Temple and Schur bounds for Cu₆ as a closed ladder of 3 rungs with crossed diagonals

All 6 sites are Cu²⁺ (s = 1/2). H = Σ J Sᵢ·Sⱼ over 15 bonds (model values, cm⁻¹):
J = 22 on 3–6
J = 20 on 1–4, 1–5, 1–6, 2–4, 2–5, 2–6, 3–4, 3–5
J = −20 on 1–2, 1–3, 2–3, 4–5, 4–6, 5–6
Bound E(S), the lowest energy of total spin S, and find the ground state's spin.

Bounds are rounded outwards (lower ones down, upper ones up), and the squared elements w and the terms of Schur's sum are rounded up. Errors and differences come from the printed numbers.

With S(…) summing spins, H is H₀ = −20 S₁·S₃ − 20 S(1,3)·S₂ − 20 S₄·S₆ − 20 S(4,6)·S₅ + 20 S(1,2,3)·S(4,5,6) plus V = 2 S₃·S₆. If S(1,3), S(1,2,3), S(4,6) and S(4,5,6) have spins a, b, c and d, H₀ has Kambe's levels ε = −20 b(b+1) − 20 d(d+1) + 10 S(S+1) + 45. Also 2 S₃·S₆ ≥ −2×(1/2)×(1/2 + 1) = −1.5.

By Weyl, a sector's nth level is at least its nth ε − 1.5; ρ is this bound for n = 2. Its first Kambe state has ⟨H⟩ = η ≥ E, where each bond of V adds J × projection factors × the dot product of the groups it joins. V's squared elements w to other states follow from 6j symbols, and only nonzero ones are listed. Temple gives E ≥ η − Σw/(ρ − η) if η < ρ. The Schur complement gives E ≥ L if L < ρ and Σ w/(ε − 1.5 − L) ≤ η − L.

S = 0, 5 multiplets: (a, b, c, d) = (1, 3/2, 1, 3/2) at ε = −105, (0, 1/2, 0, 1/2) at 15, (0, 1/2, 1, 1/2) at 15, (1, 1/2, 0, 1/2) at 15, …
  η = −105 + 2×(1/3)×(1/3)×(−15/4) = −635/6, between −105.8333334 and −105.8333333, and ρ = 13.5.
  To (0, 1/2, 0, 1/2) at 15: w = 2²×1/8 = 0.5
  To (0, 1/2, 1, 1/2) at 15: w = 2²×1/24 < 0.16667
  To (1, 1/2, 0, 1/2) at 15: w = 2²×1/24 < 0.16667
  To (1, 1/2, 1, 1/2) at 15: w = 2²×1/72 < 0.055556
  Temple: E ≥ −105.8333334 − 0.888896/119.3333333 ≥ −105.840783.
  Schur: L = −105.840782 works, as 0.5/119.340782 + 0.16667/119.340782 + 0.16667/119.340782 + 0.055556/119.340782 ≤ 0.0041897 + 0.0013966 + 0.0013966 + 0.0004656 = 0.0074485 ≤ 0.0074486.

S = 1, 9 multiplets: (a, b, c, d) = (1, 3/2, 1, 3/2) at ε = −85, (0, 1/2, 1, 3/2) at −25, (1, 1/2, 1, 3/2) at −25, (1, 3/2, 0, 1/2) at −25, …
  η = −85 + 2×(1/3)×(1/3)×(−11/4) = −1541/18, between −85.6111112 and −85.6111111, and ρ = −26.5.
  To (0, 1/2, 1, 3/2) at −25: w = 2²×5/108 < 0.18519
  To (1, 1/2, 1, 3/2) at −25: w = 2²×5/324 < 0.061729
  To (1, 3/2, 0, 1/2) at −25: w = 2²×5/108 < 0.18519
  To (1, 3/2, 1, 1/2) at −25: w = 2²×5/324 < 0.061729
  To (0, 1/2, 0, 1/2) at 35: w = 2²×5/72 < 0.27778
  To (0, 1/2, 1, 1/2) at 35: w = 2²×5/216 < 0.092593
  To (1, 1/2, 0, 1/2) at 35: w = 2²×5/216 < 0.092593
  To (1, 1/2, 1, 1/2) at 35: w = 2²×5/648 < 0.030865
  Temple: E ≥ −85.6111112 − 0.987669/59.1111111 ≥ −85.62782.
  Schur: L = −85.62361 works, as 0.18519/59.12361 + 0.061729/59.12361 + 0.18519/59.12361 + 0.061729/59.12361 + 0.27778/119.12361 + 0.092593/119.12361 + 0.092593/119.12361 + 0.030865/119.12361 ≤ 0.0031323 + 0.0010441 + 0.0031323 + 0.0010441 + 0.0023319 + 0.0007773 + 0.0007773 + 0.0002592 = 0.0124985 ≤ 0.0124988.

Diagonalization certifies −105.840700 ≤ E(0) ≤ −105.840699. Errors from that upper end, relative to η − E ≈ −105.8333333 + 105.840699 = 0.0073657, with Schur and Ritz keeping the lowest Kambe states exactly:
  Weyl: ≥ −106.5 (8951%)
  Temple: ≥ −105.840783 (1.1%)
  1 state: ≥ −105.840782 (1.1%), ≤ −105.8333333 (100%)
With the true second level, about 13.50, in place of ρ, Temple's formula would give −105.8333333 − 0.888896/119.3333333 ≈ −105.840782, an error of 1.1%.

For other spins Weyl gives E(2) ≥ −46.5 from (1, 3/2, 1, 3/2), E(3) ≥ 13.5 from (1, 3/2, 1, 3/2). So S = 0 is lowest, by between −85.62361 + 105.840699 = 20.217089 and −85.6111111 + 105.8407 = 20.2295889 cm⁻¹.